Bose–Bose mixture on the two-sublattice honeycomb lattice at filling 1/4 + 1/4

Each site of the infinite two-sublattice honeycomb lattice (every bond joins an A to a B) holds any number of bosons a and b, with n = n_a + n_b. An A site (1/2 of all) has 3 neighbours, and a B site has 3 neighbours.
H = −Σ_⟨ij⟩ K_ij + Σ u_i, with K_ij = a_i†a_j + ½b_i†b_j + h.c. and u = 3n_a(n_a − 1) + 6n_b(n_b − 1) + 12n_a n_b, to which B sites add 3n.
Bound e, the lowest energy per site at mean density ⟨n_a⟩ = 1/4 and ⟨n_b⟩ = 1/4.

Bounds and percentage ranges are rounded outwards (lower ends down, upper ends up). Gaps and other percentages come from the printed numbers.

Anderson's bound writes H as a sum of overlapping cluster Hamiltonians h, each at least its lowest level. A chemical potential handles the density: replacing u by v = u + 0.62n_a − 0.62n_b shifts e by 0. Each h conserves N = Σ n, so small N can be diagonalized (levels at or near the minimum are rounded down, to certified floors). For the tail of large N, h is bounded by a sum of one-site floors, since K_ij ≤ κ_i + κ_j with κ = n_a + ½n_b, and minimizing over the composition gives u ≥ 3n² − 3n_a − 6n_b before the shift on B. Of the coefficients of n_a and n_b, the lower is used for n.
A bond, from A to B, has h = −K₁₂ + (1/3)v₁ + (1/3)v₂. On |0, ab⟩, |b, a⟩, |a, b⟩, |ab, 0⟩ it is [6, −1/2, −1, 0; −1/2, 1, 0, −1; −1, 0, 1, −1/2; 0, −1, −1/2, 4]. For N = 0…4 the lowest levels, with their (N_a, N_b), are 0, −0.4138 (0, 1), 0.09 (2, 0), 1.548 (3, 0), 3.977 (4, 0). For whole n the floor is n² − (203/75)n ≥ 3n − 8.12 on A and n² − (128/75)n ≥ 3n − 406/75 on B, so h ≥ 3N − 203/15, which is at least 1.4666 from N = 5 on. So e ≥ 3/2 × (−0.4138) ≥ −0.621.

For the star of bonds around a B site, let h be u + 0.25n_a − 0.74n_b at the centre, plus the mean of u + 0.25n_a − 0.74n_b − 3K over its 3 neighbours. For N = 0…6 the lowest levels, with their (N_a, N_b), are 0, −0.68 (1, 0), −1.042 (2, 0), −1.0456 (0, 3), −0.374 (4, 0), 0.895 (5, 0), 2.684 (6, 0), and none is below 5.038 from there to N = 9. For whole n the floor is 3n² − 5.24n ≥ 4n − 6.48 on the centre and n² − (206/75)n ≥ 4n − 11.24 on each of 3 tips, so h ≥ 4N − 40.2, which is at least −0.2 from N = 10 on. The stars add up to H with u replaced by u + 0.25n_a − 0.74n_b, so e ≥ 0.1225 + 1/2 × (−1.0456) ≥ −0.401.

Trial states bound e from above. The best Gutzwiller product of one-site states that was found without phase separation has probabilities P(0), P(1), … ≈ 0.236, 0.740, 0.024, <0.001, … with |⟨a⟩| = 0.43 and |⟨b⟩| = 0.39 on A, and 0.793, 0.202, 0.005, <0.001, … with |⟨a⟩| = 0.38 and |⟨b⟩| = 0.23 on B. From its unrounded amplitudes, on-site energy 0.43 and hopping −0.619 give e ≤ −0.189. Products of clusters of 2 sites, holding 1/3 of the bonds, give −0.215. Those of 3 sites, holding 4/9 of the bonds, give −0.225. Separating the species, each at density 1/2, in a cluster product, gives 1/2 × (−0.513) + 1/2 × (−0.060), or e ≤ −0.286.

In the table, a cluster's bonds first have equal weights within a class, each with its share of its ends. Then each u, n_a, n_b and bond gets its own weight. The chemical potential is optimized for every entry. Sectors up to the listed N are certified one by one, on symmetric states, which hold the lowest level by Perron–Frobenius. Gaps from the reweighted bounds to −0.286 are relative to T = 0.638, the size of the hopping energy in the phase-separated state.
clusters | sites | N ≤ | states in the largest sector | e ≥ (equal) | e ≥ (reweighted) | gap | seconds
bonds | 2 | 18 | 100 | −0.619 | −0.619 | 52% | 1
pairs of adjacent bonds | 3, 3 | 8 | 117 | −0.493 | −0.450 | 26% | 1
stars | 4, 4 | 10 | 596 | −0.423 | −0.400 | 18% | 3

Once averaged over the lattice's symmetries, a state has the same ⟨n⟩, ⟨u⟩ and ⟨K⟩ throughout each class, and reweighting exploits that. The optimum of the equally weighted stars has these uncertified averages:
part | averages | its best share of the class's u or K
α: 1 A site of degree 3 | ⟨n⟩ = 0.83, ⟨u⟩ = 0.00 | <0.01
β: 3 B sites of degree 1 | ⟨n⟩ = 0.06, ⟨u⟩ = 0.17 | <0.01
3 bonds α–β | ⟨K⟩ = 0.22 | <0.01
γ: 1 B site of degree 3 | ⟨n⟩ = 0.30, ⟨u⟩ = 0.99 | 1.00
δ: 3 A sites of degree 1 | ⟨n⟩ = 0.81, ⟨u⟩ = 0.24 | 1.00
3 bonds γ–δ | ⟨K⟩ = 0.81 | 1.00
After reweighting, and leaving out any cluster whose bonds get almost no weight, ⟨u⟩ = 0.09 on A sites, ⟨u⟩ = 0.65 on B sites and ⟨K⟩ = 0.52 on bonds. Leaving the weights of n, of u or of the bonds unoptimized gives −0.416, −0.408 or −0.412. With all weights free, also making equivalent sites agree on every P(n) up to n = 4 adds nothing visible. Thus −0.400 ≤ e ≤ −0.286, and the Gutzwiller bound is too high by 15% to 34% of T.

With the hopping scaled by s, using reweighted stars:
s | e ≥ | Gutzwiller e ≤
1/4 | −0.021 | 0.001
1/2 | −0.091 | 0.001
3/4 | −0.222 | −0.057
5/4 | −0.604 | −0.359
3/2 | −0.824 | −0.553
2 | −1.291 | −0.986
As e is concave in s, the true hopping energy at s = 1 is at least (−1.291 + 0.286)/1 = −1.005 and at most (−0.286 + 0.091)/0.5 = −0.39.